The scattering parameter of the tail 1/r⁵ − 1/r⁶ outside a hard core in two dimensions, |m| = 1, bounded by its Born series

In the continuum in two dimensions, H = −∇² + g v(r) (ħ = 1, mass ½), with v(r) = 1/r⁵ − 1/r⁶ outside a hard core at r = 1, where the wavefunction vanishes. At zero energy and |m| = 1 the radial function R approaches r − a/r. How tightly do N Born terms confine a at g = −39 and g = 1500, and what changes with v divided by r²?

Bounds are rounded outwards (lower ones down, upper ones up), as is the limit on the eigenvalues x, but coefficients in formulas go to the nearest. Percentages, except shares of μ, come from the printed numbers.

Expand r R = Σ(−g)ⁿfₙ from the free solution f₀ = r² − 1. Later orders are bounded and solve −fₙ₊₁″ + fₙ₊₁′/r = v fₙ with fₙ₊₁(1) = 0. Then a = 1 + m₀g − m₁g² + m₂g³ − …, with mₙ = fₙ₊₁(∞).

v f₀ = 1/r³ − 1/r⁴ − 1/r⁵ + 1/r⁶
f₁ = 11/60 − 1/(3r) + 1/(8r²) + 1/(15r³) − 1/(24r⁴)
m₀ = 11/60 ≈ 0.1833333
v f₁ = 11/(60r⁵) − 31/(60r⁶) + 11/(24r⁷) − 7/(120r⁸) − 13/(120r⁹) + 1/(24r¹⁰)
f₂ = 13/9450 − 11/(900r³) + 31/(1440r⁴) − 11/(840r⁵) + 7/(5760r⁶) + 13/(7560r⁷) − 1/(1920r⁸)
m₁ = 13/9450 ≈ 0.001375661
v f₂ = 13/(9450r⁵) − 13/(9450r⁶) − 11/(900r⁸) + 27/(800r⁹) − 349/(10080r¹⁰) + 577/(40320r¹¹) + 61/(120960r¹²) − 271/(120960r¹³) + 1/(1920r¹⁴)
f₃ = 53/2808000 − 13/(141750r³) + 13/(226800r⁴) + 11/(43200r⁶) − 3/(5600r⁷) + 349/(806400r⁸) − 577/(3991680r⁹) − 61/(14515200r¹⁰) + 271/(17297280r¹¹) − 1/(322560r¹²)
m₂ = 53/2808000 ≈ 0.00001887464
m₃ ≈ 2.779159×10⁻⁷, m₄ ≈ 4.151216×10⁻⁹, m₅ ≈ 6.221495×10⁻¹¹, m₆ ≈ 9.331979×10⁻¹³

These are moments of a positive measure μ on the eigenvalues x of the Birman–Schwinger kernel K = √v (−∇²)⁻¹ √v, and a − 1 = ∫ g dμ/(1 + gx). Here Tr K = 1/40 = 0.025 and Tr K² = 37/151200 ≈ 0.00024471, which exceeds each x², so 0 < x < 1/63. For g > −63, Jensen's inequality for dμ shows that 1 + (11g/60)/(1 + 26g/3465) is below a for repulsion and above it for attraction. For x dμ it gives a ≤ 1 + 11g/60 − (13g²/9450)/(1 + 371g/27040). For (1 − 63x)dμ, whose mean is (m₁ − 63m₂)/(m₀ − 63m₁) = 3667/1900080, it gives a ≥ 1 + (43732g/397395)/(1 + 3667g/1900080) + (23299g/317916)/(1 + g/63). With m₀m₂ − m₁² = 23299/14859936000, m₀m₃ − m₁m₂ ≈ 2.4986×10⁻⁸ and m₁m₃ − m₂² ≈ 2.6066×10⁻¹¹, the two-point Gauss rule sharpens the first formula to 1 + (11g/60 + 0.00154593g²)/(1 + 8233g/516630 + 0.0000166247g²). Decimals are shown rounded, while these formulas, the Born sums and the bounds use unrounded ones. The tables use such rules for N moments, fixing nodes at the ends of the range as needed (Radau, Lobatto), and gaps are relative to a − 1 as found by direct integration.

At g = −39 the sector has no bound state, since 39 < 63:
N | Born sum | lower | upper | gap
1 | −6.150 | −17.8 | −6.1 | 98%
2 | −8.242 | −11.65 | −9.1 | 21%
3 | −9.362 | −11.15 | −10.65 | 4.2%
4 | −10.00 | −10.998 | −10.884 | 0.96%
5 | −10.38 | −10.928 | −10.9060 | 0.18%
6 | −10.60 | −10.9085 | −10.907049 | 0.012%
7 | −10.73 | −10.907146 | −10.90708733 | 0.00049%
Direct integration (uncertified) gives −10.90708827, so the four-term sum misses by 7.6% and the Gauss rule by 0.19%.

At g = 1500 the series diverges, its radius being below m₀/m₁ ≈ 133.3:
N | Born sum | lower | upper | gap
1 | 276.0 | 12.0 | 276 | 309%
2 | −2819 | 23.4 | 151.3 | 150%
3 | 60880 | 47.8 | 132.6 | 99%
4 | −1346000 | 61.2 | 117.7 | 66%
5 | 3.018×10⁷ | 64.8 | 96.8 | 37%
6 | −6.785×10⁸ | 81.3 | 95.6 | 17%
7 | 1.527×10¹⁰ | 81.8 | 88.1 | 7.4%
Direct integration (uncertified) gives 86.5, so the upper bound has 55% of the slack at N = 4.

With v divided by r²:
v f₀ = 1/r⁵ − 1/r⁶ − 1/r⁷ + 1/r⁸
f₁ = 29/1680 − 1/(15r³) + 1/(24r⁴) + 1/(35r⁵) − 1/(48r⁶)
m₀ = 29/1680 ≈ 0.01726190
m₁ = 77383/1210809600, m₂ ≈ 3.066799×10⁻⁷, m₃ ≈ 1.523005×10⁻⁹
Now Tr K = 13/1680 ≈ 0.0077381 and Tr K² = 239/8968960 ≈ 0.000026647, so 0 < x < 1/193. For g > −193, 1 + 0.00604510g/(1 + 0.000958124g) + 0.0112168g/(1 + g/193) ≤ a ≤ 1 + 29g/1680 − 0.0000639101g²/(1 + 0.00479861g). At g = −39 that is 0.20684 ≤ a ≤ 0.20720, around the integrated 0.2070097, a gap of 0.045% instead of 4.2%. The Gauss rule 1 + (29g/1680 + 0.0000315794g²)/(1 + 0.00553181g + 2.71456×10⁻⁶ g²) gives a ≤ 0.2070127. Numerically, the largest x is 1/199.7 instead of 1/66.65, and its share of μ 70% instead of 45%.